Second-order bounds on the C4–C5 spin correlation in benzocyclobutadiene

Benzocyclobutadiene, C₈H₆, has the SMILES C1=Cc2ccccc12, whose order numbers its heavy atoms. It is held planar, with these (y, z) in Å and their images under y → −y: C1 (0.68, 2.12), C3 (−0.71, 0.60), C4 (−1.45, −0.55), C5 (−0.69, −1.77). Hydrogens lie on the outer bisectors, with C–H = 1.09 Å. Ĥ is the Coulomb Hamiltonian of 8 π electrons (46 more are frozen) in 8 orbitals: π₁² π₂² π₃² π₄² of Hartree–Fock (RHF) in cc-pVDZ, and the 4 virtual π combinations closest to the STO-3G space. Its rounded integrals define a finite-basis problem, not the continuum one. Energies are in Eh, with totals counted from E(RHF) = −306.358 Eh. The Fock levels are π₁ −0.528 (22% each on C3 and C8), π₂ −0.416 (23% each on C5 and C6), π₃ −0.342 (32% each on C4 and C7), π₄ −0.270, π₅ 0.174 (23% each on C1 and C2), π₆ 0.255 (30% each on C4 and C7), π₇ 0.319 (24% each on C5 and C6) and π₈ 0.495 (20% each on C3 and C8). Percentages are uncertified weights of orbitals on atoms and, below, of vectors in excitations i → a of the RHF determinant (only the largest are listed).

ψ is the lowest of 900 ¹A₁ states (in C₂v), and A is the C4–C5 spin correlation, the scalar product of the π spins on the two atoms, averaged over its C₂v images. Operators are projected on these states. Atomic orbitals are the valence STO-3G functions, projected on the active orbitals and Löwdin-orthogonalized. Enclose ⟨A⟩ in ψ with a width quadratic in the error of the trial states φ: the normalized Møller–Plesset wavefunctions through a given order. A sharp floor under the second level may be used. Bounds are rounded outwards. Widths are taken from the printed bounds; other table entries, intermediate steps and diagnostics use unrounded values.

As exceptions, shares of the width and ratios quoted in the text come from the printed numbers. The bound s on the sine of φ's angle to ψ is rounded up.

On the ¹A₁ states, verified factorizations give A₋ = −0.75 ≤ A ≤ A₊ = 0.25. The second ¹A₁ level (35% π₃ → π₅), rounded down, is β = 0.135. A verified Cholesky factorization of Ĥ − β plus a rank-one term proves that only ψ lies below it (this step needs the whole matrix, and is not timed below). Let E and a be the means in φ, r = (Ĥ − E)φ, σ = ‖r‖ and f = (A − a)φ. By Temple and Eckart, the sine of φ's angle to ψ is at most s = σ/√(σ² + (β − E)²).

For x ⊥ φ, subtracting [Ĥ, |x⟩⟨φ| − |φ⟩⟨x|] from A leaves ⟨A⟩ unchanged since ψ is an eigenstate (the hypervirial theorem). In φ, the mean becomes a′ = a − 2⟨r, x⟩ and the spread ρ = ‖f − Kx‖, where K is Ĥ − E projected off φ. Splitting ψ along and across φ then puts ⟨A⟩ between a′ ∓ 2sρ + s²(A∓ − a′ ∓ 2σ‖x‖), and solving Kx ≈ f removes the term linear in s.

Order 6 has E = −0.0976 and σ = 0.008904, so s = 0.008904/√(0.008904² + 0.2326²) ≈ 0.0383. It has a = −0.13602, ‖f‖ = 0.2773 and ⟨r, f⟩ = 0.000540. On f, K has mean 0.45124 and root mean square 0.53175, so the best multiple is x = (0.45124/0.53175²) f = 1.60 f, with ρ = 0.2773×√(1 − (0.45124/0.53175)²) ≈ 0.147. With x minimizing ρ among m vectors f, Kf, …:
m | ms | ρ | ‖x‖ | a′ | 2sρ | lower | upper
0 | – | 0.277 | 0 | −0.13602 | 0.0212 | −0.159 | −0.114
1 | 2 | 0.147 | 0.443 | −0.13775 | 0.0112 | −0.150 | −0.125
2 | 8 | 0.0717 | 0.733 | −0.13840 | 0.00549 | −0.145 | −0.132
4 | 12 | 0.0202 | 0.876 | −0.13855 | 0.00154 | −0.1411 | −0.1364
8 | 18 | 0.00224 | 0.899 | −0.13851 | 0.000171 | −0.1396 | −0.1377
16 | 25 | 2.95×10⁻⁵ | 0.899 | −0.13851 | 2.26×10⁻⁶ | −0.1395 | −0.1379

At m = 16 the bounds are −0.13851 − 2.26×10⁻⁶ − 0.00146×(0.611 + 0.016) and −0.13851 + 2.26×10⁻⁶ + 0.00146×(0.389 + 0.016). The two terms in ρ are then 0.28% of the width, against 94% at m = 0. The last x is 21% π₄ → π₆, 16% π₃ → π₅ and 9.2% π₃ → π₇, and its largest contributions to a′ − a are −0.00028 (π₄² → π₅²), −0.00027 (π₂ π₃ → π₆ π₇) and −0.00018 (π₃ π₄ → π₅ π₆).

Diagonalization gives −0.13855, from which these errors are counted. Each row uses the first m within 15% of its best width, and the last column divides its width by 0.0444, the distance from RHF's −0.0941 to the uncertified true −0.1385 (A₋ or A₊ marks a bound no better than that):
φ | dimension | σ | s | error of a | of the last a′ | width at m = 0 | m used | lower | upper | relative width
RHF | 1 | 0.271 | 0.896 | 0.044 | −0.00063 | 1.0 | 0 | A₋ | A₊ | 23
order 1 | 83 | 0.123 | 0.505 | 0.025 | 0.0022 | 0.76 | 8 | −0.36 | 0.02 | 8.6
order 2 | 613 | 0.0698 | 0.296 | 0.015 | 0.0012 | 0.41 | 8 | −0.21 | −0.09 | 2.7
order 3 | 893 | 0.0420 | 0.180 | 0.0092 | 0.00054 | 0.23 | 8 | −0.161 | −0.122 | 0.88
order 4 | 900 | 0.0253 | 0.109 | 0.0059 | 0.00023 | 0.14 | 8 | −0.147 | −0.132 | 0.34
order 6 | 900 | 0.00890 | 0.0383 | 0.0025 | 3.9×10⁻⁵ | 0.045 | 16 | −0.1395 | −0.1379 | 0.036
order 8 | 900 | 0.00297 | 0.0128 | 0.0011 | 6.0×10⁻⁶ | 0.015 | 16 | −0.13865 | −0.13847 | 0.0041

For RHF the commutator gains less than 15%. From order 1 to order 8, s falls 39-fold, the plain width 51-fold and the corrected one 2100-fold. The RHF value, −0.094083, is first excluded by order 3, and order 8 proves that correlation in this space lowers ⟨A⟩ by 0.04438 to 0.04457. ⟨A⟩ is negative, as order 2 is the first to prove.